Weighted cluster bounds for the ionic Hubbard model on the chain at n = 1

Spin-½ electrons move on an infinite one-dimensional lattice with sites A and B in each cell. Each cell's bonds, with the far end's cell offset in brackets, are A–B, B–A(1). Each site has two bonds.

  H = −Σ_bonds t T_ij + Σ_sites [(U/2) q_i² + ε q_i],

with T_ij = Σ_σ (c†_iσ c_jσ + h.c.) and q_i = n_i − 1. Here t = 1 and U = 5; ε = −1 on A; ε = 1 on B. There is n = 1 electron per site, and e is the ground-state energy per site. How well do clusters of 2 to 8 sites, and stars, bound e from below?

Bounds are rounded outwards (lower ones down, upper ones up), and levels are rounded down unless marked “about”. Unless stated otherwise, gaps and percentages come from the printed numbers.

Single bonds. Sharing each site's terms equally among its bonds writes H as a sum of two-site operators h.
  2 per cell (1 = A, 2 = B): h = −T_12 + 1.25(q_1² + q_2²) − 0.5 q_1 + 0.5 q_2. Its covalent and two ionic singlets form [[0, −√2, −√2], [−√2, 1.5, 0], [−√2, 0, 3.5]]. With N = 0 to 4 electrons the lowest levels are 2.5, 1.25 − 0.5√5 ≥ 0.1319, −1.1754, 1.25 − 0.5√5 ≥ 0.1319 and 2.5.
A bond holds N = 2 on average, and that level lies on the levels' lower convex hull, so e ≥ −1.1754.

Stars. Give each site its own terms and half of each of its bonds. Its neighbours then enter through a single orbital 2, with hopping ½√(Σt²).
  A: Σt² = 2 × 1², so h = −√0.5 T_12 + 2.5 q_1² − q_1, with lowest levels 3.5, 1.75 − 0.25√57 ≥ −0.1375, −0.6942, 0.75 − 0.25√17 ≥ −0.2808 and 1.5 for N = 0 to 4.
  B: Σt² = 2 × 1², so h = −√0.5 T_12 + 2.5 q_1² + q_1, with lowest levels 1.5, 0.75 − 0.25√17 ≥ −0.2808, −0.6942, 1.75 − 0.25√57 ≥ −0.1375 and 3.5 for N = 0 to 4.
So e ≥ [−0.6942 − 0.6942]/2 = −0.6942.

Upper bounds come from trial states. Uncorrelated sites, filled at random so as to minimize just the on-site terms, have energy 0. A Hartree–Fock state (local spins up to 0.40, hardly any net spin) gives e ≤ −0.4278. Matrix-product states of bond dimension 16, 40 and 100 give e ≤ −0.5338, −0.5353 and −0.5354. A gap is the distance from a lower bound to −0.5354, relative to the energy 0.5354 gained over the uncorrelated sites.

Anderson's clusters. Averaging a ground state over the lattice's symmetries keeps its energy and gives equivalent terms equal means. So if a cluster operator h has the same total coefficient, for each type of term, as one cell of H − μ Σ q_i, then 2e = ⟨h⟩, which is at least the lowest level λ of h over all sectors of particle number and Sᶻ. Each bound has its own best μ, and a cluster's means refer to a mixture of the lowest states of h with the right density. The table gives the lower bound on e when each total is shared equally, and when the shares are optimized. Sites are named by position, so B1 is site B of cell 1.
row | sites | bonds | largest sector | equal weights | optimized | gap | seconds
(a) | A0 B0 A1 | 2 | 9 | −0.6861 | −0.6861 | 28% | <0.1
(b) | A0 B0 A1 B1 | 3 | 36 | −0.7374 | −0.6355 | 19% | <0.1
(c) | A0 B0 A1 B1 A2 | 4 | 100 | −0.6294 | −0.5783 | 8.0% | 0.1
(d) | A0 B0 A1 B1 A2 B2 | 5 | 400 | −0.6550 | −0.5709 | 6.6% | 0.6
(e) | A0 B0 A1 B1 A2 B2 A3 | 6 | 1225 | −0.6044 | −0.5545 | 3.6% | 1
(f) | A0 B0 A1 B1 A2 B2 A3 B3 | 7 | 4900 | −0.6203 | −0.5523 | 3.2% | 27
With equal weights (b), (d) and (f) each lose to some smaller cluster. Optimized, (c) with 5 sites beats every equal-weight row.

Number the sites as listed, from 1. Row (b) has bonds 12 23 34. Its optimized weights, at μ = 0, round to
  h = −0.5 T_12 − T_23 − 0.5 T_34 + 0.2 q_1² + 2.3 q_3² + 2.28 q_2² + 0.22 q_4² − 0.07 q_1 − 0.93 q_3 + 0.93 q_2 + 0.07 q_4.
With 0, 1, 2, … electrons the lowest levels are about 5.00, 1.27, −0.67, −1.03, −1.271, −1.04, −0.67, 1.28, 5.00. The proved minimum gives e ≥ −1.2711/2 ≥ −0.6356. A separate certificate, not shown, has less rounded coefficients, and its own minimum over all particle numbers gives −0.6355.

Row (c) has bonds 12 23 34 45. Its optimized weights, at μ = 0.14, round to
  h = −0.58(T_12 + T_45)/2 − 1.42(T_23 + T_34)/2 + 0.22(q_1² + q_5²)/2 + 2.28 q_3² + 2.5(q_2² + q_4²)/2 − 0.18(q_1 + q_5)/2 − 0.96 q_3 + 0.86(q_2 + q_4)/2.
The levels are about 5.28, 1.67, 0.08, −0.64, −0.98, −1.156, −1.158, −0.92, 0.17, 2.18, 4.72. The proved minimum gives e ≥ −1.1582/2 = −0.5791. A separate certificate with less rounded coefficients gives −0.5783.

Row (d) has bonds 12 23 34 45 56. Its optimized weights, at μ = 0.03, round to
  h = −0.17 T_12 − 0.5 T_23 − 0.67 T_34 − 0.5 T_45 − 0.16 T_56 + 0.04 q_1² + 1.63 q_3² + 0.83 q_5² + 0.84 q_2² + 1.63 q_4² + 0.03 q_6² − 0.02 q_1 − 0.66 q_3 − 0.35 q_5 + 0.33 q_2 + 0.64 q_4.
The levels are about 5.06, 2.36, 0.64, −0.38, −1.00, −1.08, −1.142, −1.094, −1.04, −0.45, 0.55, 2.26, 4.94. The proved minimum gives e ≥ −1.1417/2 ≥ −0.5709.

Row (e) has bonds 12 23 34 45 56 67. In its certificate, at μ = 0.05, h is the sum over rows of the coefficient times the average of the operators.
operators | equal share | mean at equal shares (uncertified) | optimized coefficient, rounded
T_ij, total −2:
  T_12, T_67 | 1/3 | 1.23 | −0.25
  T_23, T_56 | 1/3 | 0.82 | −0.71
  T_34, T_45 | 1/3 | 1.00 | −1.04
q_i² on A, total 2.5:
  q_1², q_7² | 1/2 | 0.17 | 0.03
  q_3², q_5² | 1/2 | 0.22 | 2.47
q_i² on B, total 2.5:
  q_2², q_6² | 2/3 | 0.22 | 1.16
  q_4² | 1/3 | 0.22 | 1.34
q_i on A, total −1.05:
  q_1, q_7 | 1/2 | 0.10 | −0.04
  q_3, q_5 | 1/2 | 0.12 | −1.01
q_i on B, total 0.95:
  q_2, q_6 | 2/3 | −0.11 | 0.44
  q_4 | 1/3 | −0.11 | 0.51
The levels are about 5.10, 2.90, 0.97, −0.08, −0.68, −0.98, −1.070, −1.109, −1.111, −1.04, −0.54, 0.25, 1.26, 2.67, 4.90. The proved minimum gives e ≥ −1.1112/2 = −0.5556. A separate certificate with less rounded coefficients gives −0.5545. Equal weights let ⟨T_12⟩ exceed ⟨T_23⟩ by 0.41, and the optimum brings both to about 0.96.

Reweighting (e) gains 0.0499, or 72% of its gap at equal weights. By the unrounded bounds of separate runs, reweighting only T_ij gives 20% of that gain, only q_i² gives 7% and only q_i gives 1%. Reweighting all but T_ij gives 9%, all but q_i² gives 23% and all but q_i gives 67%.

The gap 0.0191 of (e) splits among the terms of H by the difference of their uncertified means:
term | coefficient per site | mean in the bound | in the best trial state | part of the gap
T_ij | −1 | 0.95710 | 0.91093 | 0.04617
q_i² on A | 1.25 | 0.20495 | 0.19226 | −0.01586
q_i² on B | 1.25 | 0.20899 | 0.19226 | −0.02091
q_i on A | −0.5 | 0.11478 | 0.10514 | 0.00482
q_i on B | 0.5 | −0.11478 | −0.10514 | 0.00482
These approximate parts add up to 0.01904.

Result: −0.5523 ≤ e ≤ −0.5354, a gap of 3.2%. The lower bound comes from row (f), by a separate certificate that is not shown. The best mean-field energy found, −0.4278, is too high by 0.1076 to 0.1245.